CO¹³⁺ at a bond length of 0.15: bounding the mean distance from the nucleus of charge 8 from both sides by a moment bootstrap

An electron moves around two fixed nuclei on the z axis: A, of charge 8, at z = −0.075, and B, of charge 6, at z = 0.075. Its distances are a from A and b from B. E is the ground-state energy. In atomic units, without the constant Coulomb energy between A and B,
  H = −∇²/2 + V, with V = −8/a − 6/b.
Take it as known from a trial state that E ≤ −70.5994. The trial state's other means are not bounds, however. The task is to bound the mean distance from the nucleus of charge 8 in the exact state, without a basis set.

Use the prolate spheroidal coordinates λ = 20(a + b)/3 and μ = 20(a − b)/3, and let p = λ² − μ², so that λ ≥ 1, −1 ≤ μ ≤ 1 and V = 80μ/(3p) − 560λ/(3p). The lowest state is unique and has no nodes, so it is a function of λ and μ. With Δ = ∇²,
  |∇λ|² = 1600(λ² − 1)/(9p), |∇μ|² = 1600(1 − μ²)/(9p), ∇λ·∇μ = 0, Δλ = 3200λ/(9p), Δμ = −3200μ/(9p).
The quantity to bound is the mean of O = 3λ/40 + 3μ/40. In the trial state, which comes from a large variational calculation, this mean is about 0.158 (computed).

Let ψ be the lowest state, ⟨X⟩ the mean of X with weight |ψ|², and g = ∇ ln ψ. For any function f, ⟨f(H − E)⟩ = 0, which after integrating by parts reads
  ⟨f|g|²/2 + f(V − E) − Δf/4⟩ = 0.
For any vector field Y, integrating by parts gives
  ⟨Y·g + div Y/2⟩ = 0,
where div(h∇v) = ∇h·∇v + hΔv. Here Y and ∇f must stay bounded near the charges, have no jumps, and grow at most like a power, so that no boundary term is left. The bootstrap keeps a few of these identities, forgets that they come from a wave function, and allows any probability distribution of the configuration and of g that satisfies them. The bound is the most extreme mean of any allowed distribution. An identity that this distribution already satisfies can't improve it alone. One that it violates may not either, if other distributions tie with it. To prove a bound, add the identities with multipliers, so that f and Y become sums. Completing the square in g gives
  ⟨f(V − E) − Δf/4 + div Y/2 − |Y|²/(2f)⟩ ≤ 0, provided that f ≥ 0.
As f ≥ 0, this stays true with E raised to −70.5994. Call the function in these brackets U. Then if O + U ≥ C everywhere, ⟨O⟩ ≥ C, and if O − U ≤ C everywhere, ⟨O⟩ ≤ C. “Proved” means that this was verified rigorously for all configurations by Bernstein subdivision. Proved bounds are rounded outwards. Limits are for ε → 0⁺, and a vanishing probability can still add to a mean that is large there. The distributions are rounded, so they meet even the kept identities only to within about 3% of their terms.

Each round scans a list of 26 simple identities (27 for the upper bound) for single additions, taking each f with its matching Y. It also looks for groups, by adding all the identities up to some degree and, if they gain, dropping the least useful in turn. It sets aside additions that gain too little, are numerically doubtful, or would bring more than 6 new identities or 14 in all. Of the rest it keeps the one with the largest estimate of ln(old gap/new gap)/(n + 1), even if another has a better bound. Here n is the number of identities added, and the gap is to the trial state's mean of O. Any other additions shown are picked afterwards, and only if their bounds are worse and don't nearly tie. The tests on the distributions also come afterwards, and play no part in the choice.

First the lower bound. Start with (1) and (2):
  (1) f = 1: ⟨|g|²⟩/2 + 80⟨μ/p⟩/3 − 560⟨λ/p⟩/3 − E = 0.
  (2) Y = ∇λ: ⟨∇λ·g⟩ + 1600⟨λ/p⟩/9 = 0.
With f = 0.0001 and Y = 0.0002∇λ, ⟨O⟩ ≥ 0.021 is proved.
The allowed distribution with the smallest ⟨O⟩ is about this one (computed), which no wave function has:
  probability 1 at λ = 1.29, μ = −1 (on the axis, 0.022 from A), with g = −2∇λ

Round 1. Some of the candidate identities, tested on this distribution with E = −70.5994:
  (3) Y = μ∇μ: ⟨μ∇μ·g⟩ + 800⟨1/p⟩/9 − 800⟨μ²/p⟩/3 = 0.
    Here the left side is 0 + 134 − 402 ≈ −268.
  (4) Y = λ∇μ: ⟨λ∇μ·g⟩ − 1600⟨λμ/p⟩/9 = 0.
    Here the left side is 0 + 345 ≈ 345.
  (5) Y = ∇μ: ⟨∇μ·g⟩ − 1600⟨μ/p⟩/9 = 0.
    Here the left side is 0 + 268 ≈ 268.
  (6) f = λ: ⟨λ|g|²⟩/2 − 800⟨λ/p⟩/9 − 560⟨λ²/p⟩/3 + 80⟨λμ/p⟩/3 − E⟨λ⟩ = 0.
    Here the left side is 459 − 173 − 468 − 52 + 91 ≈ −143.
  (7) Y = λ∇λ: ⟨λ∇λ·g⟩ + 800⟨λ²/p⟩/3 − 800⟨1/p⟩/9 = 0.
    Here the left side is −459 + 668 − 134 ≈ 75.
Adding identities to those kept so far would give (computed):
  (3): ⟨O⟩ ≥ 0.062
  (3) and (4): ⟨O⟩ ≥ 0.094
  (5): ⟨O⟩ ≥ 0.047
  (4): ⟨O⟩ ≥ 0.065
  (6) and (7): ⟨O⟩ ≥ 0.032
Keep (3) and (4). With f = 0.0042 and Y = 0.004∇λ + (0.0009λ − 0.001μ)∇μ, ⟨O⟩ ≥ 0.093 is proved.
The allowed distribution with the smallest ⟨O⟩ is about this one (computed), which no wave function has:
  probability 0.911 at λ = 1.7, μ = −0.56 (0.086 from A), with g = −0.952∇λ − 0.498∇μ
  probability 0.089 at λ = 1.44, μ = 1 (on the axis, 0.033 from B), with g = −0.952∇λ − 0.07∇μ

Round 2. Some of the candidate identities, tested on this distribution with E = −70.5994:
  (5) as above.
    Here the left side is −21.5 + 20.5 ≈ −1.0.
  (8) f = μ: ⟨μ|g|²⟩/2 + 800⟨μ/p⟩/9 − 560⟨λμ/p⟩/3 + 80⟨μ²/p⟩/3 − E⟨μ⟩ = 0.
    Here the left side is −26.0 − 10.2 + 40.6 + 5.2 − 29.7 ≈ −20.1.
  (9) Y = μ∇λ: ⟨μ∇λ·g⟩ + 1600⟨λμ/p⟩/9 = 0.
    Here the left side is 48.3 − 38.6 ≈ 9.7.
  (6) as above.
    Here the left side is 111 − 64 − 223 − 6 + 118 ≈ −64.
  (7) as above.
    Here the left side is −214 + 318 − 39 ≈ 65.
Adding identities to those kept so far would give (computed):
  (5): ⟨O⟩ ≥ 0.096
  (6), (7), (8) and (9): ⟨O⟩ ≥ 0.130
  (9): ⟨O⟩ ≥ 0.095
Keep (6), (7), (8) and (9). Leaving one of them out would give, for example (computed):
  (6), (8) and (9) alone: ⟨O⟩ ≥ 0.111
  (6), (7) and (8) alone: ⟨O⟩ ≥ 0.118
With f = 0.00512 + 0.00061λ − 0.0015μ and Y = (0.0044 + 0.0009λ − 0.001μ)∇λ + (0.0008λ − 0.00167μ)∇μ, ⟨O⟩ ≥ 0.128 is proved.

Round 3. Some of the candidate identities:
  (10) f = λ²: ⟨λ²|g|²⟩/2 + 800⟨1/p⟩/9 − 800⟨λ²/p⟩/3 − 560⟨λ³/p⟩/3 + 80⟨λ²μ/p⟩/3 − E⟨λ²⟩ = 0.
  (11) Y = λ²∇λ: ⟨λ²∇λ·g⟩ + 3200⟨λ³/p⟩/9 − 1600⟨λ/p⟩/9 = 0.
  (12) Y = λ²∇μ: ⟨λ²∇μ·g⟩ − 1600⟨λ²μ/p⟩/9 = 0.
  (13) Y = μ²∇λ: ⟨μ²∇λ·g⟩ + 1600⟨λμ²/p⟩/9 = 0.
Adding identities to those kept so far would give (computed):
  (10) and (11): ⟨O⟩ ≥ 0.1479
  (12): no gain (meaning under about 1% of what is left to gain)
  (5): ⟨O⟩ ≥ 0.1323
  (13): ⟨O⟩ ≥ 0.1306
Keep (10) and (11). Leaving one of them out would give, for example (computed):
  (10) alone: ⟨O⟩ ≥ 0.1476
With f = 0.010578 − 0.00117λ − 0.0021μ + 0.00006λ² and Y = (0.00747 + 0.00001λ − 0.0015μ − 0.00004λ²)∇λ + (0.00096λ − 0.00242μ)∇μ, ⟨O⟩ ≥ 0.1476 is proved.
The allowed distribution with the smallest ⟨O⟩ is about this one (computed), which no wave function has:
  probability 0.384 at λ = 3.02, μ = −0.29 (0.20 from A), with g = −0.923∇λ − 0.439∇μ
  probability 0.31 at λ = 1.43, μ = −0.69 (0.056 from A), with g = −0.805∇λ − 0.29∇μ
  probability 0.27 at λ = 1.4, μ = 0.56 (0.063 from B), with g = −0.833∇λ + 0.0014∇μ
  probability 0.036 at λ = 3.8, μ = 1 (on the axis, 0.21 from B), with g = −1.11∇λ − 0.25∇μ

Round 4. Some of the candidate identities, tested on this distribution with E = −70.5994:
  (14) Y = λ²μ∇λ: ⟨λ²μ∇λ·g⟩ + 3200⟨λ³μ/p⟩/9 − 1600⟨λμ/p⟩/9 = 0.
    Here the left side is 63 − 121 + 17 ≈ −41.
  (5) as above.
    Here the left side is −8.35 + 9.63 ≈ 1.28.
  (15) f = μ²: ⟨μ²|g|²⟩/2 − 800⟨1/p⟩/9 + 800⟨μ²/p⟩/3 − 560⟨λμ²/p⟩/3 + 80⟨μ³/p⟩/3 − E⟨μ²⟩ = 0.
    Here the left side is 15.3 − 36.2 + 40.5 − 42.5 − 0.9 + 21.2 ≈ −2.6.
  (13) as above.
    Here the left side is −33.2 + 40.4 ≈ 7.2.
  (16) Y = λμ∇λ: ⟨λμ∇λ·g⟩ + 800⟨λ²μ/p⟩/3 − 800⟨μ/p⟩/9 = 0.
    Here the left side is 33.5 − 46.0 + 4.8 ≈ −7.7.
Adding identities to those kept so far would give (computed):
  (14): ⟨O⟩ ≥ 0.1481
  (5): ⟨O⟩ ≥ 0.1482
  (16): ⟨O⟩ ≥ 0.1481
  (13) and (15): ⟨O⟩ ≥ 0.1489
  (5), (13), (15) and (16): ⟨O⟩ ≥ 0.1509
Keep (5), (13), (15) and (16). Leaving one of them out would give, for example (computed):
  (5), (13) and (15) alone: ⟨O⟩ ≥ 0.1501
  (5), (15) and (16) alone: ⟨O⟩ ≥ 0.1496
With f = 0.014116 − 0.0018λ − 0.00202μ + 0.00009λ² + 0.00045μ² and Y = (0.00988 − 0.0003λ − 0.0009μ − 0.00004λ² − 0.00012λμ + 0.0004μ²)∇λ + (0.002 + 0.00004λ − 0.00266μ)∇μ, ⟨O⟩ ≥ 0.1506 is proved.

Now the upper bound. Start with (1) and (2).
No bound is found with these alone, so the search first adds (3), (6), (7) and (8).
With f = 0.0017 + 0.001875λ + 0.00073μ and Y = (0.0024 + 0.0011λ)∇λ − 0.0015μ∇μ, ⟨O⟩ ≤ 0.172 is proved.
The allowed distribution with the largest ⟨O⟩ is about this one (computed), which no wave function has:
  probability 0.49 at λ = 1.46, μ = 0.29 (0.088 from B), with g = −0.862∇λ + 0.094∇μ
  probability 0.19 at λ = 1.67, μ = −0.76 (0.068 from A), with g = −0.991∇λ − 0.27∇μ
  probability 0.17 at λ = 2.8, μ = 1 (on the axis, 0.14 from B), with g = −0.714∇λ + 0.2∇μ
  probability 0.15 at λ = 2.02, μ = −0.98 (0.078 from A), with g = −0.969∇λ − 0.308∇μ
  probability 0.45ε at λ = 1/ε + 1, μ = 1 (far away, on the axis, on the side of B), with g = −0.587∇λ

Round 1. Some of the candidate identities, tested on this distribution with E = −70.5994:
  (10) as above.
    Here the left side tends to +∞.
  (17) f = λμ: ⟨λμ|g|²⟩/2 + 80⟨λμ²/p⟩/3 − 560⟨λ²μ/p⟩/3 − E⟨λμ⟩ = 0.
    Here the left side is 1.2 + 7.3 + 5.9 + 42.0 ≈ 56.4.
  (16) as above.
    Here the left side is −40.1 − 8.4 + 1.6 ≈ −46.9.
  (5) as above.
    Here the left side is 1.82 + 3.23 ≈ 5.05.
  (9) as above.
    Here the left side is 12.0 − 5.9 ≈ 6.1.
Adding identities to those kept so far would give (computed):
  (10): ⟨O⟩ ≤ 0.1688
  (16) and (17): ⟨O⟩ ≤ 0.1699
  (5): ⟨O⟩ ≤ 0.1709
  (16): no gain
  (9): ⟨O⟩ ≤ 0.1710
Keep (10). With f = 0.00224 + 0.00155λ + 0.00081μ + 0.000009λ² and Y = (0.0026 + 0.0009λ)∇λ − 0.0015μ∇μ, ⟨O⟩ ≤ 0.1693 is proved.
The allowed distribution with the largest ⟨O⟩ is about this one (computed), which no wave function has:
  probability 0.258 at λ = 1.27, μ = −0.56 (0.053 from A), with g = −0.993∇λ − 0.22∇μ
  probability 0.25 at λ = 1.5, μ = 0.42 (0.081 from B), with g = −0.802∇λ + 0.13∇μ
  probability 0.25 at λ = 3.1, μ = 1 (on the axis, 0.16 from B), with g = −0.679∇λ + 0.19∇μ
  probability 0.16 at λ = 2.67, μ = −1 (on the axis, 0.13 from A), with g = −0.888∇λ − 0.27∇μ
  probability 0.082 at λ = 4.7, μ = −1 (on the axis, 0.28 from A), with g = −0.766∇λ − 0.17∇μ

Round 2. Some of the candidate identities, tested on this distribution with E = −70.5994:
  (13) as above.
    Here the left side is −77.1 + 51.4 ≈ −25.7.
  (5) as above.
    Here the left side is −3.0 + 10.9 ≈ 7.9.
  (9) as above.
    Here the left side is 9.3 − 11.2 ≈ −1.9.
Adding identities to those kept so far would give (computed):
  (13): ⟨O⟩ ≤ 0.1662
  (5): ⟨O⟩ ≤ 0.1678
  (9): no gain
Keep (13). With f = 0.00155 + 0.00181λ + 0.00077μ + 0.00002λ² and Y = (0.00213 + 0.0012λ − 0.00015μ²)∇λ − 0.0014μ∇μ, ⟨O⟩ ≤ 0.1666 is proved.
The allowed distribution with the largest ⟨O⟩ is about this one (computed), which no wave function has:
  probability 0.27 at λ = 1.37, μ = −0.7 (0.050 from A), with g = −1.05∇λ − 0.28∇μ
  probability 0.27 at λ = 3.7, μ = −0.5 (0.24 from A), with g = −0.803∇λ − 0.086∇μ
  probability 0.26 at λ = 2.51, μ = 0.73 (0.13 from B), with g = −0.746∇λ + 0.15∇μ
  probability 0.2 at λ = 1.3, μ = 0.45 (0.064 from B), with g = −0.854∇λ + 0.15∇μ

Round 3. Some of the candidate identities, tested on this distribution with E = −70.5994:
  (4) as above.
    Here the left side is −2.5 + 11.1 ≈ 8.6.
  (11) as above.
    Here the left side is −781 + 898 − 112 ≈ 5.
  (5) as above.
    Here the left side is −1.75 + 9.41 ≈ 7.66.
  (9) as above.
    Here the left side is 11.0 − 11.1 ≈ −0.1.
Adding identities to those kept so far would give (computed):
  (4): ⟨O⟩ ≤ 0.1660
  (11): ⟨O⟩ ≤ 0.1658
  (5): ⟨O⟩ ≤ 0.1653
  (9): no gain
  (4) and (5): ⟨O⟩ ≤ 0.1645
Keep (4) and (5). With f = 0.004943 + 0.00174λ + 0.00063μ + 0.00004λ² and Y = (0.0047 + 0.0013λ − 0.00016μ²)∇λ + (0.001 − 0.0003λ − 0.00223μ)∇μ, ⟨O⟩ ≤ 0.1648 is proved.

Round 4. Some of the candidate identities:
  (18) Y = μ²∇μ: ⟨μ²∇μ·g⟩ + 1600⟨μ/p⟩/9 − 3200⟨μ³/p⟩/9 = 0.
Adding identities to those kept so far would give (computed):
  (18): no gain
  (12): no gain
  (15): ⟨O⟩ ≤ 0.1628
  (16): no gain
Keep (15). With f = 0.007633 + 0.00162λ + 0.00067μ + 0.00005λ² + 0.0006μ² and Y = (0.0067 + 0.0013λ + 0.00035μ²)∇λ + (0.0013 − 0.0002λ − 0.00235μ)∇μ, ⟨O⟩ ≤ 0.1631 is proved.

Together, 0.1506 ≤ ⟨O⟩ ≤ 0.1631.